Temple and Schur bounds for Fe₄ as a sulfide-bridged chain

Sites 1, 4 are Fe²⁺ (s = 2); sites 2, 3 are Fe³⁺ (s = 5/2). H = Σ J Sᵢ·Sⱼ over 3 bonds (model values, cm⁻¹):
J = 250 on 3–4
J = 230 on 2–3
J = 200 on 1–2
Bound E(S), the lowest energy of total spin S, and find the ground state's spin.

Bounds are rounded outwards (lower ones down, upper ones up), and the squared elements w and the terms of Schur's sum are rounded up. Errors and differences come from the printed numbers.

With S(…) summing spins, H is H₀ = 230 S(2,4)·S₃ plus V = 200 S₁·S₂ + 20 S₃·S₄. If S(2,4) and S(2,3,4) have spins a and b, H₀ has Kambe's levels ε = −115 a(a+1) + 115 b(b+1) − 1006.25. Piece by piece,
  200 S₁·S₂ ≥ −200×2×(5/2 + 1) = −1400
  20 S₃·S₄ ≥ −20×2×(5/2 + 1) = −140
So V ≥ −1400 − 140 = −1540.

By Weyl, a sector's nth level is at least its nth ε − 1540; ρ is this bound for n = 2. Its first Kambe state has ⟨H⟩ = η ≥ E, where each bond of V adds J × projection factors × the dot product of the groups it joins. V's squared elements w to other states follow from 6j symbols, and only nonzero ones are listed. Temple gives E ≥ η − Σw/(ρ − η) if η < ρ. The Schur complement gives E ≥ L if L < ρ and Σ w/(ε − 1540 − L) ≤ η − L.

S = 0, 5 multiplets: (a, b) = (9/2, 2) at ε = −3162.5, (7/2, 2) at −2127.5, (5/2, 2) at −1322.5, (3/2, 2) at −747.5, …
  η = −3162.5 + 200×(55/54)×(−6) + 20×(4/9)×(−55/4) = −81125/18, between −4506.95 and −4506.94, and ρ = −3667.5.
  To (7/2, 2) at −2127.5: w = (200 + 20)²×125/81 < 74692
  Temple: E ≥ −4506.95 − 74692/839.44 ≥ −4596.0.
  Schur: L = −4588.1 works, as 74692/920.6 ≤ 81.14 ≤ 81.15.

S = 1, 13 multiplets: (a, b) = (9/2, 2) at ε = −3162.5, (7/2, 1) at −2587.5, (9/2, 3) at −2472.5, (7/2, 2) at −2127.5, …
  η = −3162.5 + 200×(55/54)×(−5) + 20×(4/9)×(−55/4), between −4303.25 and −4303.24, and ρ = −4127.5.
  To (7/2, 1) at −2587.5: w = 200²×5/4 = 50000
  To (9/2, 3) at −2472.5: w = 200²×1375/1458 < 37723
  To (7/2, 2) at −2127.5: w = (5×200 + 6×20)²×125/2916 < 53773
  To (7/2, 3) at −1437.5: w = 200²×10/729 < 548.7
  Temple: E ≥ −4303.25 − 142044.7/175.74 ≥ −5111.6, worse than Weyl's −4702.5.
  Schur: L = −4552.1 works, as 50000/424.6 + 37723/539.6 + 53773/884.6 + 548.7/1574.6 ≤ 117.76 + 69.91 + 60.79 + 0.35 = 248.81 ≤ 248.85.

S = 2, 18 multiplets: (a, b) = (9/2, 2) at ε = −3162.5, (7/2, 1) at −2587.5, (9/2, 3) at −2472.5, (7/2, 2) at −2127.5, …
  η = −3162.5 + 200×(55/54)×(−3) + 20×(4/9)×(−55/4) = −23375/6, between −3895.84 and −3895.83, and ρ = −4127.5.
  To (7/2, 1) at −2587.5: w = 200²×35/12 < 116667
  To (9/2, 3) at −2472.5: w = 200²×1375/567 < 97002
  To (7/2, 2) at −2127.5: w = (200 + 2×20)²×125/324 < 22223
  To (7/2, 3) at −1437.5: w = 200²×20/567 < 1411
  Temple fails, as η ≥ ρ.
  Schur: L = −4472.9 works, as 116667/345.4 + 97002/460.4 + 22223/805.4 + 1411/1495.4 ≤ 337.78 + 210.7 + 27.6 + 0.95 = 577.03 ≤ 577.06.

S = 3, 20 multiplets: (a, b) = (9/2, 2) at ε = −3162.5, (7/2, 1) at −2587.5, (9/2, 3) at −2472.5, (7/2, 2) at −2127.5, …
  η = −3162.5 + 0 + 20×(4/9)×(−55/4) = −59125/18, between −3284.73 and −3284.72, and ρ = −4127.5.
  To (7/2, 1) at −2587.5: w = 200²×10/3 < 133334
  To (9/2, 3) at −2472.5: w = 200²×1375/378 < 145503
  To (7/2, 2) at −2127.5: w = 20²×125/81 < 617.3
  To (7/2, 3) at −1437.5: w = 200²×10/189 < 2117
  Temple fails, as η ≥ ρ.
  Schur: L = −4343.7 works, as 133334/216.2 + 145503/331.2 + 617.3/676.2 + 2117/1366.2 ≤ 616.72 + 439.33 + 0.92 + 1.55 = 1058.52 ≤ 1058.97.

Diagonalization certifies −4556.740 ≤ E(0) ≤ −4556.739. Errors from that upper end, relative to η − E ≈ −4506.94 + 4556.739 = 49.799, with Schur and Ritz keeping the lowest Kambe states exactly:
  Weyl: ≥ −4702.5 (293%)
  Temple: ≥ −4596.0 (79%)
  1 state: ≥ −4588.1 (63%), ≤ −4506.94 (100%)
  2 states: ≥ −4558.5 (3.5%), ≤ −4554.0 (5.5%)
  3 states: ≥ −4556.815 (0.15%), ≤ −4556.62 (0.24%)
  4 states: ≥ −4556.743 (<0.01%), ≤ −4556.735 (<0.01%)
Second-order perturbation theory, −4506.94 − 74692/1035 ≈ −4579.1, is too low by 45% of η − E.

For other spins Weyl gives E(4) ≥ −4702.5 from (9/2, 2), E(5) ≥ −4012.5 from (9/2, 3), E(6) ≥ −3092.5 from (9/2, 4), and no less for the rest. Schur improves that to E(4) ≥ −4097.8. So S = 0 is lowest, by between −4552.1 + 4556.739 = 4.639 and −4303.24 + 4556.74 = 253.5 cm⁻¹.